Weighted clusters for the spin-1/2 XXZ model on the trellis lattice with centred squares, J = (−1, −1, −1, −1), Δ = −2

Spins 1/2 sit on the infinite trellis lattice with centred squares. Its 2D cell has three sites (A1, A2, B), and A1(1,0) is A1 shifted by (1,0) cells. Each cell's nine bonds form four symmetry classes:
class 1, J₁ = −1: A1–A1(1,0), A2–A2(1,0) (making chains)
class 2, J₂ = −1: A1–A2(0,−1), A1–A2(1,−1) (making chains)
class 3, J₃ = −1: A1–A2 (making dimers)
class 4, J₄ = −1: A1–B, A1–B(1,0), A2–B, A2–B(1,0) (spokes, making one-dimensional strands)
H = Σ J (SˣᵢSˣⱼ + SʸᵢSʸⱼ + Δ SᶻᵢSᶻⱼ) counts each bond once, with Δ = −2 and ħ = 1. Bound the ground-state energy per site, e.

Bounds are rounded outwards (lower ones down, upper ones up). Unless stated otherwise, gaps and percentages come from the printed numbers.

Let t₁, t₂, t₃, t₄ be the means of ⟨SˣSˣ + SʸSʸ⟩ over each class and z₁, z₂, z₃, z₄ those of ⟨SᶻSᶻ⟩ over each class. Then e = −(2/3)t₁ − (2/3)t₂ − (1/3)t₃ − (4/3)t₄ + (4/3)z₁ + (4/3)z₂ + (2/3)z₃ + (8/3)z₄. One bond splits by its total Sᶻ, with levels −1, 0, 0.5. Term by term, e ≥ −3 × 1 = −3.0000.

Any state bounds e from above. These repeat a unit along the given cell vectors, perhaps with commuting or disjoint gates on top, so that interval arithmetic can evaluate them on the infinite lattice.
optimized unit | repeated by | e ≤
three unentangled spins | (1,0) (0,1) | −0.75 + 10⁻⁶
three spins with 9 commuting gates exp(−iθSᶻSᶻ), one a bond, in local axes | (1,0) (0,1) | −0.9955
one 15-site cluster | (4,1) (1,−1) | −0.9480
one 15-site cluster joined by three 4-site gates | (3,−1) (2,1) | −1.0009

For Anderson's cluster bound, spread one cell's total couplings, −2 for t₁, −2 for t₂, −1 for t₃, −4 for t₄, 4 for z₁, 4 for z₂, 2 for z₃ and 8 for z₄, over the matching terms in a cluster, to make an operator W. Averaged over its symmetry copies, ⟨W⟩ = 3e in the ground state, so e ≥ λ/3 for its lowest eigenvalue λ. The weights can be tuned, and other terms added with weights that cancel over equivalent places, since neither changes that average. These are five of 38 clusters tried with tuned weights, each the best trade-off of bound and simplicity in its size range, except IV, picked as a weaker contrast:
I, a class-4 bond with five of its seven neighbours: A1, B, A1(−1,0), A2, A2(−1,0), A2(0,−1), A2(1,−1)
II, a class-4 bond with its seven neighbours: A1, B, A1(−1,0), A2, A2(−1,0), B(1,0), A2(0,−1), A1(1,0), A2(1,−1)
III, a class-3 bond with its ten neighbours: A1, A2, B, B(1,0), A1(1,0), A1(−1,0), A2(1,0), A2(−1,0), A1(0,1), A2(0,−1), A1(−1,1), A2(1,−1)
IV, a square with eight of its 13 neighbours: A1, A2, A2(1,0), A1(1,0), B, B(2,0), A1(0,1), A2(1,−1), A1(−1,0), A2(−1,0), A1(2,0), A2(2,0)
V, a class-3 bond with its ten neighbours and two further sites: A1, A2, B, B(1,0), A1(1,0), A1(−1,0), A2(1,0), A2(−1,0), B(−1,0), B(2,0), A1(0,1), A2(0,−1), A1(−1,1), A2(1,−1)

The table has certified lower bounds on e, with the number of free weights in brackets. The gap is from a row's best bound to the best trial state's energy, relative to that energy's magnitude, 1.0009.
cluster | sites | bonds by class | equal weights | tuned weights | added pair terms | added four-site terms | gap | seconds
I | 7 | 3+3+2+4 | −1.2710 | −1.2211 (16) | −1.2173 (22) | −1.2158 (106) | 21% | 0.3
II | 9 | 4+4+2+7 | −1.2329 | −1.0984 (26) | −1.0955 (44) | not run | 9.5% | 0.9
III | 12 | 6+8+3+8 | −1.2109 | −1.0838 (8) | −1.0815 (10) | not run | 8.1% | 1
IV | 12 | 6+4+4+8 | −1.2528 | −1.1978 (6) | −1.1848 (8) | not run | 18% | 0.8
V | 14 | 6+8+3+12 | −1.1916 | −1.0763 (10) | −1.0730 (18) | not run | 7.2% | 7
On V, tuned weights close 60% of the gap from −1.1916 and added pair terms 1.7%. The 9 sites of II beat the 12 of IV by 0.0893.

Number the sites of V from 1 to 14. Each row's terms share its weight evenly.
for | terms | equal weight | mean in a ground state of that W | tuned weight
t₁ | 1–5, 1–6, 2–7, 2–8 | −4/3 | 0.229 | −2.25
t₁ | 11–13, 12–14 | −2/3 | 0.405 | 0.25
t₂ | 1–12, 1–14, 2–11, 2–13 | −1 | 0.198 | −2.66
t₂ | 5–14, 6–12, 7–11, 8–13 | −1 | 0.193 | 0.66
t₃ | 1–2 | −1/3 | 0.263 | −1.33
t₃ | 5–7, 6–8 | −2/3 | 0.223 | 0.33
t₄ | 1–3, 1–4, 2–3, 2–4 | −4/3 | 0.258 | −3.49
t₄ | 3–6, 3–8, 4–5, 4–7 | −4/3 | 0.283 | −0.14
t₄ | 5–10, 6–9, 7–10, 8–9 | −4/3 | 0.319 | −0.37
z₁ | 1–5, 1–6, 2–7, 2–8 | 8/3 | −0.045 | 3.71
z₁ | 11–13, 12–14 | 4/3 | −0.185 | 0.29
z₂ | 1–12, 1–14, 2–11, 2–13 | 2 | −0.019 | 2.78
z₂ | 5–14, 6–12, 7–11, 8–13 | 2 | −0.068 | 1.22
z₃ | 1–2 | 2/3 | −0.056 | 1.2
z₃ | 5–7, 6–8 | 4/3 | −0.005 | 0.8
z₄ | 1–3, 1–4, 2–3, 2–4 | 8/3 | −0.051 | 5.01
z₄ | 3–6, 3–8, 4–5, 4–7 | 8/3 | −0.080 | 2.9
z₄ | 5–10, 6–9, 7–10, 8–9 | 8/3 | −0.109 | 0.09
Equal weights let z₁ be −0.185 on 11–13 but −0.045 on the equivalent 1–5. Tuning gives these two terms the weights 0.15 and 0.93, and both means become −0.041 in a mixture of the tuned W's lowest states. For total Sᶻ = 0, 1, 2, 3, 4, W's lowest levels are −3.2289, −3.2149, −3.1563, −3.0506, −2.7070, and no other sector goes below the least of them. With these rounded weights, interval Cholesky factorization proves W ≥ −3.2290, so e ≥ −1.0764. The table's −1.0763 comes from a separate certificate, with the weights tuned to seven decimals.

That optimum still tells apart operators that the lattice makes equivalent. Added terms equalize the sets (a) and (b) in turn, each the best of up to four tried, using two of the eight further free weights.
set | added terms | mean just before its turn | weight
(a) | SˣSˣ + SʸSʸ on 1–9, 1–10, 2–9, 2–10 | 0.188 | −0.509
(a) | SˣSˣ + SʸSʸ on 3–5, 3–7, 4–6, 4–8 | 0.205 | 0.509
(b) | SˣSˣ + SʸSʸ on 1–11, 1–13, 2–12, 2–14 | 0.196 | −0.185
(b) | SˣSˣ + SʸSʸ on 5–11, 6–13, 7–14, 8–12 | 0.215 | 0.185
The 18 earlier weights are now −2.268, 0.268, −2.624, 0.624, −1.176, 0.176, −3.829, −0.268, 0.097, 3.658, 0.342, 2.924, 1.076, 1.569, 0.431, 5.26, 2.301, 0.439. With this rounding, W ≥ −3.2230, so e ≥ −1.0744, a gain of 0.002. With unrounded weights, the two steps bring 70% and 30% of the gain. The table's −1.0730 comes from a separate certificate, with all 18 free weights tuned to seven decimals.

The best lower bound is the table's entry for V with added pair terms, whose certificate isn't printed. So −1.0730 ≤ e ≤ −1.0009, which is 0.2509 to 0.3230 below the unentangled state's −0.75. Diagonalizing 12 sites with periods (3,−1) (1,1) gives an uncertified −1.0740, which the lower bound rules out for the infinite lattice.
uncertified mean | optimum of cluster V | best trial state | difference × coefficient in e
t₁ | 0.2409 | 0.2326 | 0.0055
t₂ | 0.2460 | 0.2242 | 0.0145
t₃ | 0.2426 | 0.2428 | −0.0001
t₄ | 0.2752 | 0.2680 | 0.0096
z₁ | −0.0419 | −0.0304 | 0.0153
z₂ | −0.0457 | −0.0357 | 0.0133
z₃ | −0.0395 | −0.0278 | 0.0078
z₄ | −0.0591 | −0.0568 | 0.0061
The last column adds up to 0.0720, which differs from cluster V's gap of 0.0721 owing to rounding.

Retuning cluster III, without added terms, at other values of Δ gives these bounds, beside some of its uncertified means:
Δ | e ≥ | z₁ | z₂ | z₃ | z₄
−3.5 | −1.3395 | −0.05 | −0.06 | −0.05 | −0.07
−3 | −1.2480 | −0.05 | −0.06 | −0.05 | −0.07
−2.5 | −1.1628 | −0.05 | −0.05 | −0.05 | −0.06
−1.5 | −1.0115 | −0.04 | −0.04 | −0.04 | −0.05
−1 | −0.9459 | −0.03 | −0.04 | −0.03 | −0.05
0 | −0.8344 | −0.03 | −0.03 | −0.03 | −0.04
Used as a trial state at another Δ, the original ground state has energy e + (−(2/3)z₁ − (2/3)z₂ − (1/3)z₃ − (4/3)z₄)(Δ + 2), which can't be below that row's bound. Since e ≤ −1.0009, Δ = 0 gives (2/3)z₁ + (2/3)z₂ + (1/3)z₃ + (4/3)z₄ ≤ (−0.8344 + 1.0009)/(−2) ≤ −0.083 and Δ = −3.5 gives (2/3)z₁ + (2/3)z₂ + (1/3)z₃ + (4/3)z₄ ≥ (−1.3395 + 1.0009)/1.5 ≥ −0.226.